Lower bounds from smaller clusters, for charges (−3, −1, +3, +1) of masses (5, 1.5, 1, 1)

Four point charges move in continuous three-dimensional space, with H = Σ pᵢ²/2mᵢ + Σᵢ<ⱼ qᵢqⱼ/rᵢⱼ and ħ = 1. Particles 1 to 4 have charges −3, −1, +3, +1 and masses 5, 1.5, 1, 1. E is the bottom of the spectrum, at zero total momentum. Labels such as 13 name groups of particles. Bound E by splitting H.

Bounds are rounded outwards (lower ones down, upper ones up). Gaps, and percentages of them, come from the printed numbers.

If H is split into pieces, E is at least the sum of their ground energies. An attraction −g/r with kinetic energy νk²/2, where the momentum k is conjugate to the separation, has the ground energy −g²/(2ν). An isolated pair has ν = 1/mᵢ + 1/mⱼ:
attracting pairs | g | ν | energy alone
13 | 9 | 1.2 | −33.75
14 | 3 | 1.2 | −3.75
23 | 3 | 5/3 | −2.7
24 | 1 | 5/3 | −0.3

Drop the repulsions (12, 34) and divide each particle's kinetic energy equally among its attractions. Rounded down, the pairs get ν₁₃ = ν₁₄ = 0.6; ν₂₃ = ν₂₄ = 5/6, so E ≥ −½[81/0.6 + 9/0.6 + 9/(5/6) + 1/(5/6)] = −81.00. Better, particle 1 gives all to 13; 2 gives all to 23; 3 gives all to 13; 4 gives 0.75 to 14 and 0.25 to 24. Then ν₁₃ = 1.2; ν₁₄ = 0.75; ν₂₃ = 2/3; ν₂₄ = 0.25, and E ≥ −½[81/1.2 + 9/0.75 + 9/(2/3) + 1/0.25] = −48.50.

At zero total momentum p₁ can be eliminated, and any combination Σcₙpₙ with cⱼ − cᵢ = 1 (and c₁ = 0) is conjugate to the separation of i and j. A semidefinite program picks
k₁₃ = 0.256p₂ + p₃ + 0.164p₄, ν₁₃ = 1.181
k₁₄ = 0.139p₂ + 0.025p₃ + p₄, ν₁₄ = 1.012
k₂₃ = −0.866p₂ + 0.134p₃ − 0.136p₄, ν₂₃ = 0.928
k₂₄ = −0.421p₂ − 0.009p₃ + 0.579p₄, ν₂₄ = 0.411
To three decimals, Σνk² is 0.866p₂² + 1.198p₃² + 1.199p₄² + 0.399p₂·p₃ + 0.399p₂·p₄ + 0.4p₃·p₄, and twice the kinetic energy is 0.867p₂² + 1.2p₃² + 1.2p₄² + 0.4p₂·p₃ + 0.4p₂·p₄ + 0.4p₃·p₄. Unrounded, the latter minus the former is positive semidefinite. So E ≥ −½[81/1.181 + 9/1.012 + 9/0.928 + 1/0.411] ≥ −44.81.

A triple can also keep part of a repulsion. Each takes a positive part of the kinetic form, which fixes its three ν (rounded here, with their shares of the isolated values; the rest of each is spent in triples that lack that pair). Its energy is at least inf (hφ)/φ for its Hamiltonian h and any φ > 0 (Barta). Here log φ is a polynomial of 255 terms in compactified distances, and Bernstein expansions verify the infimum. With optimized shares:
134: potential −4.14/r₁₃ − 2.94/r₁₄ + 2.88/r₃₄, with ν₁₃ = 0.5520 (46%), ν₁₄ = 0.4910 (41%), ν₃₄ = 0.6496 (32%). Its pair 13 alone would have −15.53, and the triple is above −15.582.
234: potential −0.09/r₂₃ − 0.5/r₂₄ + 0.12/r₃₄, with ν₂₃ = 0.1895 (11%), ν₂₄ = 0.8333 (50%), ν₃₄ = 0.2619 (13%). Its pair 24 alone would have −0.150, and the triple is above −0.151.
123: potential −4.86/r₁₃ − 2.91/r₂₃ + 2.91/r₁₂, with ν₁₃ = 0.6480 (54%), ν₂₃ = 0.7229 (43%), ν₁₂ = 0.0814 (9.4%). Its pair 13 alone would have −18.23, and the triple is above −18.253.
124: potential −0.06/r₁₄ − 0.5/r₂₄ + 0.09/r₁₂, with ν₁₄ = 0.3656 (30%), ν₂₄ = 0.8333 (50%), ν₁₂ = 0.1051 (12%). Its pair 24 alone would have −0.150, and the triple is above −0.151.
So E ≥ −15.582 − 0.151 − 18.253 − 0.151 ≥ −34.14.

From above, the separately calculated fragments 13 + 24 give E ≤ −34.05, which 200 correlated Gaussians don't improve. Relative to that energy:
pieces | E ≥ | gap | seconds
pairs, equal shares | −81.00 | 138% | –
pairs, tuned shares | −48.50 | 42% | –
pairs, mixed momenta | −44.81 | 32% | 0.05
triples | −34.14 | 0.26% | 74
Thus −34.14 ≤ E ≤ −34.05, from the row for triples. Triples close 99% of the gap that pairs leave.

The rest is uncertified. The triples' own trial energies add up to −34.05, so all of their gap could come from bounding them, and not from the splitting. With the repulsions dropped, the best triples would give about −44.3. The last column is the loss, relative to |E|, of the best splitting without that triple and its copies.
triple | loss without it
134 | 11%
234 | under 0.5%
123 | 14%
124 | under 0.5%